Sums of squares for the gap of a qutrit chain with a matrix-product ground state

On an infinite chain with the states |0⟩, |1⟩, |2⟩, Ω has amplitudes ⋯A(s₁)A(s₂)⋯, where
A(0) = [[0,1], [0,1]]
A(1) = [[2,0], [0,0]]
A(2) = [[2,1], [2,1]]
In H = Σhᵢ, each h projects 2 adjacent sites on the kernel of their density matrix in Ω. Bound the bulk gap Δ.

All bounds are rounded outwards (lower ones down, upper ones up). The percentage width comes from the printed bounds, as does the percentage after “at least”, which is rounded down.

The entries of A(s₁)A(s₂) give the 2-site states that occur in Ω:
(1,1): 2|02⟩ + 4|11⟩ + 4|12⟩ + 4|21⟩ + 6|22⟩
(1,2): |00⟩ + |02⟩ + 2|10⟩ + 2|12⟩ + 3|20⟩ + 3|22⟩
(2,1): 2|02⟩ + 4|21⟩ + 6|22⟩
(2,2): |00⟩ + |02⟩ + 3|20⟩ + 3|22⟩
They span 4 of 9 dimensions. Products of length 2 span all 2×2 matrices and 3 sites have exactly 4 zero-energy states. So on any longer stretch those differ only by their end indices, and Ω is the infinite chain's only one. The range of h, split into the parts P that it does not mix, is the orthogonal complement, spanned by these orthogonal vectors (squared norms in brackets):
P₁: φ₁ = |01⟩ (1)
P₂: φ₂ = |00⟩ − |02⟩ − |20⟩ − |21⟩ + |22⟩ (5); φ₃ = 3|00⟩ + 3|02⟩ − |20⟩ − |22⟩ (20); φ₄ = 7|00⟩ − 7|02⟩ + 3|20⟩ + 8|21⟩ − 3|22⟩ (180)
P₃: φ₅ = |10⟩ + |11⟩ − |12⟩ (3)

The transfer map E(X) = ΣA(s)XA(s)ᵀ is [[8,2,2,2], [4,2,2,2], [4,2,2,2], [4,2,2,2]] on X₁₁,X₁₂,X₂₁,X₂₂. From x²(x − 2)(x − 12) = 0 its top eigenvalue is λ = 12, with left eigenvector L = [[3,1], [1,1]] and right R = [[3,2], [2,2]]. The next in modulus is 2, so the correlation length is 0.558.

Upper bound. Superpose, with phases zˣ = e^(ikx), the states in which site x has B in place of A, where B(0) = e₁₁ + e₂₁, B(1) = −3e₁₁, B(2) = 0 in matrix units eᵢⱼ. A term of H feels only the copies with B under it, and each φ contributes:
φ | N = ⟨φ|BA + zAB⟩ | tr(N†LNR)/‖φ‖²
φ₁ | 2e₁₁ + 2e₂₁ | 72
φ₂ | (−2+4z)e₁₁ + (−2+4z)e₂₁ | 72 − (288/5) cos k
φ₃ | 6e₁₁ + 6e₁₂ + 6e₂₁ + 6e₂₂ | 486/5
φ₄ | (−14−32z)e₁₁ + (−14−32z)e₂₁ | 122 + (448/5) cos k
φ₅ | −4ze₁₁ | 48
The sum 2056/5 + 32 cos k, over λ²tr(LR) = 2160, is the energy per site: 277/1350 at k = 0. Less their component −7/30 along Ω, copies 0,1,2,3 sites apart overlap by 223/450, 19/225, 19/1350, 19/8100, and the Fourier sum of all overlaps is the squared norm per site, 1571/2250. So Δ ≤ 0.294. The single mode Σₓe^(ikx)(Oₓ − ⟨O⟩)Ω with O = |1⟩⟨1| and k = 0 gives 325/756. Optimizing B on 1, 2, 3, 4, 5 sites (8, 24, 72, 216, 648 parameters, 2 s) gives Δ ≤ 0.29175, 0.29123, 0.291196, 0.291194, 0.291194 at k = 0.

A short certificate, checked exactly, is M = 0.5{h₁,h₂} + 0.5{h₂,h₃} + {h₁,h₃} + ΣᵢΣ_P aᵢ(P) Pᵢ ≥ 0, where h = ΣP:
P | a₁, a₂, a₃ | 1 − Σa
P₁ | 0.01, 0.7, 0.19 | 0.1
P₂ | 0.2, 0.45, 0.25 | 0.1
P₃ | 0.3, 0.7, −0.1 | 0.1
The anticommutators have total weight 1 at each distance up to 2, as in H², and farther terms commute and have products ≥ 0. So the translates of M add up to at most H² − 0.1H, and Δ ≥ 0.1.

Lower bounds. Let εₘ be the least nonzero level of m consecutive terms with open ends. Terms more than 1 apart commute, so their products are ≥ 0, and ‖h‖ ≤ 1. Squaring the block and adding its translates, as Knabe did, then gives Δ ≥ (mεₘ − 1)/(m − 1). Gosset and Mozgunov's weights j(m + 1 − j) on the terms give (35/32)(ε₅ − 1/7) at m = 5. More flexibly, a semidefinite program makes Σᵢⱼhᵢhⱼ/(m − |i − j|) − γΣhᵢ/m + Y⊗1 − 1⊗Y ≥ 0 on the block, where Y acts on the excited states of m − 1 terms, within each class of strings that they connect. Over all translates Y cancels and only distant products are missing, so H² ≥ γH and Δ ≥ γ.
m | largest matrix | εₘ ≥ | Knabe | Gosset–Mozgunov | unknowns in Y | γ | seconds
2 | 15 | 0.2697 | none | none | 8 | 0.2816 | 0.03
3 | 45 | 0.2697 | none | none | 125 | 0.29041 | 0.07
4 | 135 | 0.2697 | 0.0262 | 0.0829 | 1316 | 0.291105 | 1
5 | 405 | 0.2697 | 0.0871 | 0.138 | – | not run | 0.1

What mattered at m = 4. Each version of that inequality is limited by a worst block state (uncertified), whose products at distance 0, 1, … add up to about the best γ, in units of its energy. With Y = 0 it has 35, 47, 15, 3% of its energy on successive terms, whereas Y forces equal shares.
version | % of its energy in the leading parts of h | products by distance | γ
Y = 0 | P₂: 52, P₃: 39, P₁: 9 | 1.0000, −0.9737, ≈0, ≈0 | 0.0262
no products beyond distance 1 | P₂: 72, P₁: 14, P₃: 14 | 1.000, −0.715 | 0.2854
full | P₂: 77, P₃: 12, P₁: 11 | 1.000, −0.711, 0.002, 0.0001 | 0.291105
The best trial state puts 11, 77, 12% of its energy in P₁, P₂, P₃.

So 0.291105 ≤ Δ ≤ 0.291194, a width of 0.031% of the upper bound. The level ε₅ ≤ 0.2698, with 34, 46, 15, 4, 1% of its energy on successive terms, lies at least 7.3% below Δ: the ends put it inside the bulk gap. A ring of 9 sites has gap 0.291192 (uncertified).